³⁰Al in the d5/2–s1/2–d3/2 shell model with a contact force

³⁰Al is modelled as five protons and nine neutrons outside an inert ¹⁶O core, in the finite basis of the orbits 0d5/2, 1s1/2 and 0d3/2 at ε = 0, 0.9 and 5.1 MeV. They interact only through the contact force −C b³ δ(r₁ − r₂), for oscillator orbitals of length b, with C = 40 MeV for pairs of isospin 0 and 60 MeV for isospin 1. Bound the ground-state energy E, the lowest of 20,564 levels.

Bounds are rounded outwards (lower ones down, upper ones up). Gaps come from the printed numbers, and each set of other percentages is rounded to sum to 100%, counting any unlisted rest.

Diagonal elements of the interaction V, in MeV:
d5/2–d5/2, J = 0…5: −3.00, −1.09, −0.69, −0.61, −0.29, −0.95
d5/2–s1/2, J = 2, 3: −0.32, −0.79 (T = 0) and −0.71, 0 (T = 1)
d5/2–d3/2, J = 1…4: −2.40, −0.95, −0.50, −0.95 (T = 0) and 0, −0.34, 0, −1.14 (T = 1)
s1/2–s1/2, J = 0, 1: −2.44, −1.63
s1/2–d3/2, J = 1, 2: −0.79, −0.48 (T = 0) and 0, −0.48 (T = 1)
d3/2–d3/2, J = 0…3: −2.00, −0.80, −0.40, −0.80
Between J = 0 pairs in d5/2, s1/2, d3/2, V ≈ [−3.00, −1.03, −2.45; −1.03, −2.44, −0.84; −2.45, −0.84, −2.00].

Average over all determinants of protons (d5/2)⁵, neutrons (d5/2)⁶ (s1/2)² (d3/2)¹. Pair counts times means of the unrounded V, isospin 0 then 1, are 17.5·(−0.857) + 37.5·(−0.600) for d5/2–d5/2, 5·(−0.595) + 17·(−0.298) for d5/2–s1/2, 2.5·(−1.000) + 8.5·(−0.500) for d5/2–d3/2, 1·(−2.441) for s1/2–s1/2 and 2·(−0.298) for s1/2–d3/2. With Σε = 6.9, this centroid gives E ≤ −48.42.

H is the sum over 91 pairs of V + (ε₁ + ε₂)/13, whose lowest eigenvalues, with their (J, T), are at least −5.303 (0, 1), −3.437 (1, 0), −1.967 (2, 1), −1.719 (0, 1) and −1.369 (3, 0). So E ≥ 91·(−5.303) ≥ −482.58. By Yang's bound one pair state holds at most 14·12/(2·24) = 7/2 pairs, so filling the multiplets gives E ≥ (21/2)·(−5.303) + (21/2)·(−3.437) + (105/2)·(−1.967) + (21/2)·(−1.719) + 7·(−1.369) ≥ −222.67.

Minimizing ⟨H⟩ over two-body density matrices that obey necessary conditions gives a lower bound. Coupled to good angular momentum, the matrix has 63 entries, with ⟨T²⟩ ≥ 6. D, Q and G require ⟨O†O⟩ ≥ 0 for O = aa, a†a† and a†a, and T1 and T2 require ⟨O†O + OO†⟩ ≥ 0 for a†a†a† and a†a†a, in blocks labelled by the rank and isospin of O. Where a row's optimum clearly violates a block not yet imposed, one is named. The last row gives up isospin averaging, to fix exactly Z = 5 valence protons.
conditions | blocks, largest size | E ≥ | gap | violated eigenvalue | time
D | 10, 5 | −482.52 | 11117% | G(1, 0): −7.8 | 20 ms
DQ | 20, 5 | −254.53 | 5226% | G(1, 0): −4.0 | 40 ms
DG | 22, 8 | −63.47 | 289% | Q(3, 0): −0.20 | 60 ms
DQG | 32, 8 | −61.51 | 238% | T2(3/2, 1/2): −0.18 | 80 ms
+T1 | 45, 22 | −60.60 | 215% | T2(1/2, 1/2): −0.084 | 0.2 s
+T2 | 60, 66 | −58.77 | 167% | – | 0.8 s
+sharp Z | 64, 130 | −56.37 | 105% | – | 14 s
From above, Hartree–Fock (0.4 s) gives −49.60 and diagonalization (20,564 states, 5 s) gives −52.29. So −56.37 ≤ E ≤ −52.29 MeV, with the lower bound from the +sharp Z row, whose own certificate isn't printed. Gaps to that upper bound are shares of 3.87 MeV, the trial state's gain below the centroid.

In the trial state, the DQG certificate's squares make up its gap of 9.22 MeV (G 87%, Q 7%, D 6%). Of its 12 G blocks, these matter most. Listed, from unrounded values, are the lowest eigenvalue at the DQ optimum, the MeV lost if the block is dropped, its squares' value in the trial state, and the main transitions in its leading square.
block | eigenvalue | loss | value | transitions
(1, 0) | −4.00 | 21 | 1.55 | 51% d3/2→d5/2, 20% d5/2→d5/2, 11% s1/2→s1/2
(3, 0) | −4.00 | 5.9 | 1.92 | 64% d3/2→d5/2, 22% d3/2→d3/2, 6% d5/2→d3/2
(2, 0) | −3.46 | 3.1 | 0.98 | 55% d3/2→s1/2, 17% s1/2→d5/2, 12% d5/2→s1/2
(1, 1) | −1.00 | 3.0 | 2.86 | 50% d3/2→d5/2, 18% d5/2→d5/2, 14% s1/2→s1/2
(4, 0) | −3.46 | 0.42 | 0.32 | 79% d3/2→d5/2, 21% d5/2→d3/2
(2, 1) | −0.86 | 0.19 | 0.41 | 27% d3/2→d5/2, 26% d3/2→s1/2, 22% d3/2→d3/2

The orbits' occupations (uncertified), and the number of pairs in the fullest J = 0 isotriplet, with I the total spin:
optimum | d5/2 | s1/2 | d3/2 | pairs | ⟨I²⟩
DQ | 7.50 | 2.50 | 4.00 | 45.45 | −444.2
DQG | 9.18 | 2.80 | 2.02 | 3.39 | 0.0
+T1 | 9.01 | 3.12 | 1.86 | 3.36 | 0.02
+T2 | 9.48 | 2.92 | 1.60 | 3.17 | 1.2
Hartree–Fock | 9.31 | 3.58 | 1.11 | 2.43 | 17.9
diagonalization | 9.21 | 3.34 | 1.45 | 2.54 | 2.0

With ⟨H⟩ ≤ −52.29 added, the last rung proves that the lowest state has, on average, 7.23 to 10.81 nucleons in d5/2, 0.65 to 4.00 in s1/2 and 1.00 to 3.65 in d3/2. So d5/2 holds at least 0.19 fewer than the 11 of simple filling.